Bounds on ground-state correlations in the Hubbard model on the Lieb lattice at n = 1/3

Spin-½ electrons move on an infinite two-dimensional lattice with sites A, B and C in each cell. Each cell's bonds, with the far end's cell offset in brackets, are A–B, A–C, B–A(1,0), C–A(0,1). Coordination numbers are 4 for A, and 2 for B and C.

  H = −Σ_bonds t T_ij + Σ_sites U d_i,

with T_ij = Σ_σ (c†_iσ c_jσ + h.c.), n_i = n_i↑ + n_i↓ and d_i = n_i↑ n_i↓. Here t = 1 and U = 2. There are n = 1/3 electrons per site, or 1 per cell, and e is the ground-state energy per site. What can be proved about ⟨d(A00)⟩ and ⟨n(A00)⟩ and about other local means, in any ground state averaged over the translations and point symmetries of H? Sites are named by position, so B10 is site B of cell (1,0).

Bounds and proved ranges are rounded outwards (lower ends down, upper ends up). Percentages and ratios come from the printed numbers.

Averaging also over spin rotations changes none of the means bounded here. The state's expectation values (moments) have the given density, and obey four more kinds of constraint. Minimizing and maximizing a mean over all symmetric moments that do so is a semidefinite program, whose dual certifies the range.

Positivity: ⟨O†O⟩ ≥ 0 for every O on one bond, and for all linear combinations of the following. Operators are taken from windows: those of radius 0 to 3, counted in bonds, around the site B00 hold 1, 3, 9 and 15 sites. The largest supplies c_i; b_i. That of radius 2 supplies S_i; {n_i, n_i²}; c_i c_i; c†_i c_j; c_i c_j; ñ_i c_j; S_i c_j; c†_i c_j c_j; S_i S_j. Here a pair i, j is a bond; ñ_i = n_i − 1; b_iσ = (2n_i,−σ − 1)c_iσ; S is the spin. Adjoints and all spin components are included. These involve 674 moments and give e ≥ −0.7785.

Energy: a ground state lies below every trial state. Uncorrelated sites, filled at random so as to minimize just the on-site terms, have energy 0. A Hartree–Fock state in a doubled cell (local spins up to 0.11, hardly any net spin) gives e ≤ −0.7260. Separate strips holding 15/16 of the bonds, in matrix-product states of bond dimension 50, give e ≤ −0.6907. So the moments' energy is held below −0.7260.

Stationarity: ⟨[H, O]⟩ = 0 for every number-conserving O. A search among O of low degree gave 24 independent equations with no new moments, raising the bound to −0.7784. Examples follow. We write P_ij = c†_i↑ c†_i↓ c_j↓ c_j↑ + h.c., X_ij = Σ_σ (c†_iσ c_jσ + h.c.) n_i,−σ, Y_ij = Σ_σ (c†_iσ c_jσ + h.c.)(n_i,−σ − n_j,−σ)², S_ij = ½ c†_i σ c_j + h.c. (σ being the Pauli matrices) and R_kij = c†_k↑ c†_k↓ (c_i↓ c_j↑ + c_j↓ c_i↑) + h.c.
O = Σ_σ n_i,−σ c†_iσ c_jσ − h.c., with i = A10, j = B10, gives after merging equivalent terms
  4⟨d(A10)⟩ − ⟨n(A10) n(B10)⟩ + 4⟨S(A10)·S(B10)⟩ + 2⟨P(A10,B10)⟩ + ⟨X(A10,B10)⟩ − ⟨X(B10,A10)⟩ + ⟨Y(A10,B10)⟩ + ⟨X(A10,A20)⟩ − ⟨n(A10) T(B10,C10)⟩ + 4⟨S(A10)·S(B10,C10)⟩ + 2⟨R(A10,B10,C10)⟩ − 0.5⟨n(A10) T(B00,B10)⟩ + 2⟨S(A10)·S(B00,B10)⟩ + ⟨R(A10,B00,B10)⟩ = 0.
Without stationarity, the moments found at the lowest and highest ⟨d(A00)⟩ make it −0.53 and 0.67.
O = Σ_σ c†_iσ c_jσ − h.c., with i = B10, j = A10, gives after merging equivalent terms
  −2⟨n(A10)⟩ + 2⟨n(B10)⟩ − 2⟨X(A10,B10)⟩ + 2⟨X(B10,A10)⟩ + 2⟨T(B10,C10)⟩ − ⟨T(A10,A20)⟩ + ⟨T(B00,B10)⟩ = 0.
Without stationarity, the moments found at the lowest and highest ⟨d(A00)⟩ make it 0.53 and −0.64.
O = Σ_σ n_i,−σ c†_iσ c_jσ − h.c., with i = B10, j = A10, gives after merging equivalent terms
  4⟨d(B10)⟩ − ⟨n(A10) n(B10)⟩ + 4⟨S(A10)·S(B10)⟩ + 2⟨P(A10,B10)⟩ − ⟨X(A10,B10)⟩ + ⟨X(B10,A10)⟩ + ⟨Y(A10,B10)⟩ + 2⟨X(B10,C10)⟩ + ⟨X(B00,B10)⟩ − 0.5⟨n(B10) T(A10,A20)⟩ + 2⟨S(B10)·S(A10,A20)⟩ + ⟨R(B10,A10,A20)⟩ = 0.
Without stationarity, the moments found at the lowest and highest ⟨d(A00)⟩ make it 0.01 and −0.02.

Stability: the state is a ground state of H − μN for some chemical potential μ, so ⟨O†[H − μN, O]⟩ ≥ 0. This is imposed for linear combinations of one-site operators from the window of radius 2. Since μ is unknown, they have to conserve N. For Hermitian O it is the sum rule ⟨[O, [H, O]]⟩ ≥ 0:
  O = d(A00) gives 4⟨X(A00,B00)⟩ ≥ 0;
  O = n(A00) gives 4⟨T(A00,B00)⟩ ≥ 0.

The table has the proved ranges as constraints are added, and then as some are weakened again.
constraints | ⟨d(A00)⟩ | ⟨n(A00)⟩ | seconds
single bonds and energy | 0.000 to 0.240 | 0.181 to 0.819 | <0.1
positivity and energy | 0.000 to 0.108 | 0.308 to 0.655 | 4
+ stationarity | 0.007 to 0.068 | 0.433 to 0.537 | 4
+ stability | 0.007 to 0.068 | 0.433 to 0.537 | 4
no energy ceiling | 0.000 to 0.297 | 0.000 to 0.728 | 3
no energy ceiling and no stability | 0.000 to 0.318 | 0.000 to 0.769 | 4
For ⟨d(A00)⟩, stationarity narrows the range by 44%. With no ceiling it is 4.9 times as wide, and there stability cuts 6.6% of the range. For ⟨n(A00)⟩, stationarity narrows the range by 70%. With no ceiling it is 7.0 times as wide, and there stability cuts 5.3% of the range.

With all constraints, the proved ranges are these, beside uncertified values.
mean | bonds apart | proved range | best trial state
⟨n(A00)⟩ | 0 | 0.433 to 0.537 | 0.486
⟨n(B00)⟩ | 0 | 0.231 to 0.284 | 0.257
⟨d(A00)⟩ | 0 | 0.007 to 0.068 | 0.048
⟨d(B00)⟩ | 0 | 0.000 to 0.024 | 0.017
⟨T(A00,B00)⟩ | 1 | 0.549 to 0.611 | 0.585
⟨T(A00,A10)⟩ | 2 | 0.223 to 0.525 | 0.372
⟨T(B00,B10)⟩ | 2 | 0.134 to 0.496 | 0.316
⟨S(A00)·S(B00)⟩ | 1 | −0.063 to 0.004 | −0.031
⟨S(B00)·S(B10)⟩ | 2 | −0.101 to 0.084 | −0.009
⟨S(A00)·S(A10)⟩ | 2 | −0.198 to 0.123 | −0.024
⟨S(B00)·S(C00)⟩ | 2 | −0.084 to 0.063 | −0.008
⟨n(A00) n(B00)⟩ | 1 | 0.039 to 0.143 | 0.077
⟨n(A00) n(A10)⟩ | 2 | 0.030 to 0.392 | 0.219
⟨n(B00) n(C00)⟩ | 2 | 0.000 to 0.149 | 0.053
⟨n(B00) n(B10)⟩ | 2 | 0.000 to 0.165 | 0.052
⟨P(A00,B00)⟩ | 1 | −0.009 to 0.061 | 0.038

The sign of the spin correlation is left open for ⟨S(A00)·S(B00)⟩, ⟨S(B00)·S(B10)⟩, ⟨S(A00)·S(A10)⟩ and ⟨S(B00)·S(C00)⟩. The ranges prove, for instance, ⟨n(A00)⟩ > ⟨n(B00)⟩. The energy itself is known to 7.2% of the 0.7260 gained over the uncorrelated sites: −0.7784 ≤ e ≤ −0.7260.